Bosons with frustrated hopping on the zigzag chain at fixed chemical potential: moment bootstrap

Each site of the infinite zigzag chain (short bonds join i to i + 1, and long bonds i to i + 2) holds any number of bosons, n = b†b. A site has 2 short bonds and 2 long bonds.
H = Σ_short (b_i†b_j + h.c.) + ¼ Σ_long (b_i†b_j + h.c.) + Σ n_i(n_i − 1) − (3/2) Σ n_i.
Bound e, the lowest energy per site over all particle numbers.

Bounds and proved ranges are rounded outwards (lower ends down, upper ends up). Gaps come from the rounded bounds.

For a first lower bound, dropping (b_i + b_j)†(b_i + b_j) ≥ 0 from every bond leaves n(n − 1) − 4n on each site. For n = 0, 1, 2, … this convex function starts 0, −4, −6, −6, −4, so e ≥ −6.

Trial states give the upper bounds −2.9043 from a mean-field product with ⟨n⟩ = 1.80 and |⟨b⟩| = 1.26; −3.0497 from a product of clusters of 4 sites; −3.0804, −3.1214, −3.1246 and −3.1249 from matrix-product states of bond dimension 2, 4, 8 and 12.

The bootstrap works with the moments of a large periodic lattice's ground state, which stays a ground state when averaged over the space group, complex conjugation and the global phase. Let 1 be a neighbour of site 0 across a short bond and 2 be a neighbour across a long bond, and average over the choices. Then
e = −(3/2)⟨n⟩ + ⟨b†²b²⟩ + 2⟨b₀†b₁⟩ + ½⟨b₀†b₂⟩.
Minimizing this under constraints that the ground state obeys gives a lower bound. For any operators O, the matrix ⟨O†O′⟩ is positive (positivity), and ⟨[H, O]⟩ = 0 (stationarity). As no O can lower the energy, the matrix G(O, O′) = ½⟨O†[H, O′] + O′†[H, O]⟩ is positive too (stability). For example,
G(b, b) = (3/2)⟨n⟩ − 2⟨b†²b²⟩ − 2⟨b₀†b₁⟩ − ½⟨b₀†b₂⟩
G(b†, b†) = −3/2 + (5/2)⟨n⟩ + 2⟨b†²b²⟩ + 2⟨b₀†b₁⟩ + ½⟨b₀†b₂⟩
G(n, n) = −2⟨b₀†b₁⟩ − ½⟨b₀†b₂⟩
G(b², b²) = ⟨b†²b²⟩ − 4⟨b†³b³⟩ − 4⟨b₀†²b₀b₁⟩ − ⟨b₀†²b₀b₂⟩
G(b†b², b†b²) = −½⟨b†²b²⟩ − (9/2)⟨b†³b³⟩ − 2⟨b†⁴b⁴⟩ − 4⟨b₀†²b₀b₁⟩ − ⟨b₀†²b₀b₂⟩ − 2⟨b₀†³b₀²b₁⟩ − ½⟨b₀†³b₀²b₂⟩
G(b†², b†²) = −2 + 20⟨n⟩ + 23⟨b†²b²⟩ + 4⟨b†³b³⟩ + 8⟨b₀†b₁⟩ + 2⟨b₀†b₂⟩ + 4⟨b₀†²b₀b₁⟩ + ⟨b₀†²b₀b₂⟩
G(b, b†b²) = −½⟨b†²b²⟩ − 2⟨b†³b³⟩ − 2⟨b₀†²b₀b₁⟩ − ½⟨b₀†²b₀b₂⟩

The first rung is positivity for the operators 1, b₀², b₀³, and b, b† and n on site 0 and its 4 neighbours. Later rungs add stationarity and stability, which grow with the moments in use, and these groups of operators with their adjoints (not counting any that the first rung has):
hops (8 operators): b_i†b_j, n_j on bonds at site 0
far (48 operators): b within seven steps
two-step (20 operators): b_i†b_k for two-step paths that contain site 0, other than the hops
cubics (42 operators): b_i, n_i b_i, n_i b_j, b_i†b_j² on the hops' bonds
pairs (17 operators): b_i², b_i b_j there
quartics (25 operators): b_i†²b_i², b_i†²b_i b_j, n_i n_j there
integers: ⟨O†(n₀ − m)(n₀ − m − 1)O′⟩ is positive, for m = 0…3 and O of degree 2 or less
Each dual certificate is checked in interval arithmetic. Its residual is controlled by a priori bounds ⟨b†ᵏbᵏ⟩ ≤ 3.0, 6.0, 11, 20, … for k = 1, 2, …, which follow from G(bᵏ, bᵏ) ≥ 0.

Each row keeps the earlier constraints. Where there was a choice, the first column shows the gap that each candidate would leave, and the best was taken. Gaps to −3.1249 are relative to the size of the best trial state's hopping energy, which is 2.52.
gap if added | added | moments | largest matrix | e ≥ | gap | seconds (other candidates excluded)
– | first rung | 11 | 6 | −4.0001 | 35% | 0.02
– | stationarity and stability | 17 | 6 | −4.0001 | 35% | 0.02
hops 6.1%, far 35%, two-step 14%, cubics 10%, pairs 35%, quartics 26%, integers 35% | hops | 84 | 14 | −3.2782 | 6.1% | 0.04
far 6.1%, two-step 4.5%, cubics 4.4%, pairs 5.7%, quartics 3.0%, integers 6.1% | quartics | 221 | 39 | −3.1995 | 3.0% | 0.1
far 3.0%, two-step 1.4%, cubics 2.1%, pairs 3.0%, integers 3.0% | two-step | 407 | 59 | −3.1614 | 1.4% | 0.4
far 1.4%, cubics 0.93%, pairs 1.4%, integers 1.4% | cubics | 589 | 59 | −3.1484 | 0.93% | 0.7
far 0.89%, pairs 0.93%, integers 0.92% | far | 1170 | 59 | −3.1473 | 0.89% | 4
pairs 0.89%, integers 0.87% | integers | 1191 | 59 | −3.1467 | 0.87% | 6
– | pairs | 1191 | 59 | −3.1466 | 0.86% | 5
The last rung has 175 stationarity equations. Its gap is 2.9% without stability, 2.1%* without quartics, 1.8% without two-step, 1.5% without hops, 1.4% without cubics, 0.96% without stationarity, 0.91% without far, 0.89% without integers and 0.87% without pairs. An asterisk means that the solver stalled short of the optimum, and the entry is the best that was certified with those constraints or some of them.

Some optimal moments of the first and last rungs follow. They are uncertified, and quantities at an optimum use their unrounded values. Extremizing a moment on the last rung, with the energy held below the best trial state's, proves a range for it. A dash marks a first-rung moment that isn't in e, or a range that wasn't calculated.
moment | first rung | last rung | proved range
⟨n⟩ | 2.00 | 1.84 | 1.71 to 1.97
⟨b†²b²⟩ | 2.00 | 2.13 | 1.76 to 2.51
⟨b₀†b₁⟩ | −2.00 | −1.59 | −1.70 to −1.41
⟨b₀†b₂⟩ | 2.000 | 1.317 | –
⟨n₀n₁⟩ | – | 3.137 | –
⟨b†³b³⟩ | – | 1.283 | –
At the last optimum, G(b, b†b²)² ≤ G(b, b) G(b†b², b†b²) reads 0.0862² ≤ 1.01 × 2.31. The density is strictly between 1 and 2, which excludes a Mott insulator of integer filling. In all, −3.1466 ≤ e ≤ −3.1249. Fitted to the last rung's moments, the operator A ≈ b₀ + 0.29n₀b₀ + 0.75 Σ_short b_j + 0.43 Σ_long b_j − 0.082n₀ Σ_short b_j − 0.052n₀ Σ_long b_j + 0.3 Σ_short n_j b_j − 0.002 Σ_long n_j b_j has ⟨A†A⟩ = 0.015 before rounding, against 1.8 for its first term alone, so its square is a nearly tight constraint.

With stationarity, stability, hops, quartics and two-step added, at other chemical potentials:
coefficient of Σ n | e ≥ | trial state's e | ⟨n⟩
−1/2 | −1.573 | −1.543 | 1.14 to 1.49
−1 | −2.302 | −2.268 | 1.40 to 1.75
−2 | −4.150 | −4.110 | 1.90 to 2.27
−5/2 | −5.267 | −5.224 | 2.16 to 2.52